Klein–Gordon levels of a spinless particle in the exponential well, from both sides

In the continuum in three dimensions (ħ = c = 1, unit mass), (E − V)²ψ = (1 − ∇²)ψ with V = −0.4e^(−0.2r). Bound the lowest positive E for ℓ = 0, ℓ = 1 and ℓ = 2. Errors are relative to the binding energy 1 − E.

Bounds are rounded outwards (lower ones down, upper ones up). Errors come from the printed numbers.

In each sector, and for any φ(r), completing a square gives 1 − ∇² ≥ M = 1 + φ′ + (2ℓ + 2)φ/r − φ². A solution needs (E − V)² ≥ M somewhere, and V ≤ 0, so E ≥ inf L with L = V + √M. From above, a trial energy E < 1 is at or above the level once ⟨(E − V)²⟩ ≥ 1 + ⟨p²⟩ in some state, so any reduced radial function u gives E ≤ ⟨V⟩ + √(1 + ⟨p²⟩ − ⟨V²⟩ + ⟨V⟩²). From a simple start, and with coefficients from convex optimization, each step adds the term that does best and can be rounded and proved in interval arithmetic, with near ties going to the shorter formula. A few of the others, picked by rank, are compared with it, using unrounded and uncertified optima. The tables give L at a few radii, the lower bound's error, and the time to round and prove it. Errors are measured from the middle of a validated node count's interval.

Take ℓ = 0.
1. With φ = 0.4, M = 0.8/r + 0.84 and L ≥ 0.832, tightest at r ≈ 2.9.
2. Adding r e^(−0.1r) removes 91% of the error. That gain would be 92% as large with r/(100 + r²) and 36% with e^(−r). With φ = 0.09 + 0.1135r e^(−0.1r), M = 0.18/r + 0.9919 + 0.3405e^(−0.1r) − 0.03178r e^(−0.1r) − 0.01288225r²e^(−0.2r) and L ≥ 0.8606, tightest at r ≈ 2.0 and 7.4.
3. Adding r e^(−0.5r) removes 92% of the error. That gain would be 99% as large with r/√(4 + r²) and 41% with 1/(0.5 + r). With φ = 0.002 + 0.1317r e^(−0.1r) + 0.06165r e^(−0.5r), M = 0.004/r + 0.999996 + 0.3951e^(−0.1r) − 0.0136968r e^(−0.1r) − 0.01734489r²e^(−0.2r) + 0.18495e^(−0.5r) − 0.0310716r e^(−0.5r) − 0.01623861r²e^(−0.6r) − 0.0038007225r²e^(−r) and L ≥ 0.86326, tightest at r ≈ 0.88, 2.2 and 5.2.
4. Adding 1/(5 + r) removes 35% of the error. That gain would be 83% as large with e^(−0.2r) and 4.2% with r e^(−r). With φ = 0.15 + 0.10857r e^(−0.1r) + 0.057r e^(−0.5r) − 0.7452/(5 + r), φ′ + 2φ/r = 0.3/r + 0.010857(30 − r)e^(−0.1r) + 0.0285(6 − r)e^(−0.5r) − 0.7452(10 + r)/(r(5 + r)²) and L ≥ 0.86334, tightest at r ≈ 2.4 and 6.3.
A node count gives 0.8634860 < E < 0.8634861.
step | L(0.7) | L(1.9) | L(3.4) | L(5.5) | L(9) | error | time
1 | 1.060 | 0.849 | 0.834 | 0.860 | 0.898 | 23% | 9 ms
2 | 0.8933 | 0.8607 | 0.8626 | 0.8621 | 0.8621 | 2.1% | 50 ms
3 | 0.86330 | 0.86329 | 0.86332 | 0.86328 | 0.86753 | 0.17% | 0.1 s
4 | 0.86347 | 0.86338 | 0.86343 | 0.86340 | 0.86518 | 0.11% | 0.2 s
u = r e^(−0.36r) has ⟨p²⟩ = 81/625 = 0.1296, ⟨V⟩ = −11664/60835 ≈ −0.19173 and ⟨V²⟩ = 729/17150 ≈ 0.04251, so the root is about 1.06012 and E ≤ 0.8684 (3.6%). u = r e^(−0.557√(r² + 16)) has ⟨p²⟩ ≈ 0.1342270, ⟨V⟩ ≈ −0.1995036 and ⟨V²⟩ ≈ 0.0439934, so the root is about 1.0630312 and E ≤ 0.863528 (0.031%). The Schrödinger level, near 0.86752 with its rest mass, is too high by about 3.0%.

Take ℓ = 1.
1. With φ = 0.37, M = 1.48/r + 0.8631 and L ≥ 0.929, tightest at r ≈ 4.6 and ∞.
2. Adding r e^(−0.1r) removes 94% of the error. That gain would be 98% as large with r/(100 + r²). With φ = 0.09 + 0.0894r e^(−0.1r), M = 0.36/r + 0.9919 + 0.447e^(−0.1r) − 0.025032r e^(−0.1r) − 0.00799236r²e^(−0.2r) and L ≥ 0.94124, tightest at r ≈ 3.4 and 8.2.
3. Adding r/(1 + r²) removes 70% of the error. That gain would be 88% as large with r/√(25 + r²). With φ = 0.22 + 0.0618r e^(−0.1r) − 0.249r/(1 + r²), M = 0.88/r + 0.9516 + 0.309e^(−0.1r) − 0.033372r e^(−0.1r) − 0.00381924r²e^(−0.2r) − 1.245/(1 + r²) + 0.10956r/(1 + r²) + 0.0307764r²e^(−0.1r)/(1 + r²) + 0.435999r²/(1 + r²)² and L ≥ 0.94181, tightest at r ≈ 3.9 and 7.5.
A node count gives 0.94205882 < E < 0.94205883.
step | L(2) | L(3.7) | L(5.9) | L(8.8) | L(10) | error | time
1 | 0.9980 | 0.9330 | 0.9325 | 0.9467 | 0.9514 | 23% | 20 ms
2 | 0.94655 | 0.94131 | 0.94167 | 0.94131 | 0.94190 | 1.4% | 50 ms
3 | 0.94201 | 0.94183 | 0.94186 | 0.94192 | 0.94227 | 0.43% | 0.1 s
u = r² e^(−0.37r) has ⟨p²⟩ = 0.1369, ⟨V⟩ ≈ −0.12094 and ⟨V²⟩ ≈ 0.01844, so the root is about 1.06447 and E ≤ 0.9436 (2.7%). u = r² e^(−0.462√(r² + 16)) has ⟨p²⟩ ≈ 0.14184077, ⟨V⟩ ≈ −0.12504127 and ⟨V²⟩ ≈ 0.01876422, so the root is about 1.06710443 and E ≤ 0.9420632 (0.0076%).

Take ℓ = 2.
1. With φ = 0.26, M = 1.56/r + 0.9324 and L ≥ 0.9656, tightest at r = ∞.
2. Adding r/(100 + r²) removes 99% of the error. That gain would be 99.6% as large with r e^(−0.1r). With φ = 0.134 + 4.19r/(100 + r²), M = 0.804/r + 0.982044 + 29.33/(100 + r²) − 1.12292r/(100 + r²) − 25.9361r²/(100 + r²)² and L ≥ 0.98897, tightest at r ≈ 11.
A node count gives 0.9892792 < E < 0.9892793.
step | L(4) | L(6.5) | L(9.8) | L(15) | L(20) | error | time
1 | 0.9702 | 0.9738 | 0.9884 | 0.9981 | 0.9979 | 221% | 20 ms
2 | 0.98917 | 0.98938 | 0.98900 | 0.98945 | 0.98991 | 2.9% | 80 ms
u = r³ e^(−0.33r) has ⟨p²⟩ = 0.1089, ⟨V⟩ ≈ −0.062716 and ⟨V²⟩ ≈ 0.005805, so the root is about 1.052154 and E ≤ 0.98944 (1.5%). u = r³ e^(−0.34√(r² + 4)) has ⟨p²⟩ ≈ 0.1096020, ⟨V⟩ ≈ −0.0631632 and ⟨V²⟩ ≈ 0.0057923, so the root is about 1.0525204 and E ≤ 0.989358 (0.73%).

Without the node counts, the best bounds above put the steps from one of these levels to the next between 0.07828 and 0.07873, and between 0.04690 and 0.04755.